Frustrating spins 1/2 and 5/2 on a 10-site fragment of the face-centred cubic lattice

Sites 1, 3…8, 10 have spin s = 1/2; sites 2, 9 have spin s = 5/2. H = Σ J Sᵢ·Sⱼ over 19 bonds:
J = 4 on 1–2, 2–3, 2–6, 2–7, 2–8, 3–9, 4–9, 5–9, 8–9, 9–10
J = −1 on 1–6, 1–7, 3–8, 4–5, 4–10, 5–10, 6–7
J = x on 3–4, 7–8
As x rises from 0, bound the first point x* at which the ground state's total spin changes.

Bounds are rounded outwards (lower ones down, upper ones up), and the intercepts and slopes of the states' lines are rounded up.

Write H = A + xB. For x ≤ 0, Lieb–Mattis applies to the sublattices {1,3…8,10} and {2,9}, of spins 8×1/2 = 4 and 2×5/2 = 5, so S = 1. Let E be the lowest energy with S = 1, and F that of the other 9 sectors. Certified diagonalization (<0.1 s) gives, at x = 0:
S | multiplets | energy ≥ | slope ⟨B⟩ ≤
0 | 70 | −60.182 | 0.404
1 | 182 | −65.957 | 0.453
2 | 237 | −60.709 | 0.451
3 | 245 | −53.273 | 0.422
4 | 219 | −43.451 | 0.392
The 5 sectors left out have energy ≥ −31.402.

Split B into solvable pieces:
  S₃·S₄ ≥ −(1/2)×(1/2 + 1) = −0.75; likewise S₇·S₈
So B ≥ −2×0.75 = −1.5. By Weyl, F ≥ −60.709 − 1.5x while E's state at x = 0 gives E ≤ −65.956 + 0.453x, so x* ≥ 5.247/1.953 ≥ 2.68.

E and F are concave, so they lie above their chords and below their states' lines ⟨A⟩ + x⟨B⟩. The spin holds while one of E's lines is under F's chords, and has changed once one of F's lines is under E's chords.
x = 2: E ≥ −65.062 with line −65.944 + 0.442x, and F ≥ −59.819 (S = 2) with line −60.697 + 0.44x.
  [0, 2] is safe: at worst, where two of E's lines meet at 0.012/0.011, −65.461 < −60.224.

Weyl's bound reaches further, so S = 1 for every x below 2.68, and x* is no smaller, if it exists. Classical spins start to cant near 10.6. Further diagonalization finds a ground state with S = 1 at x = 3, 5 and 10.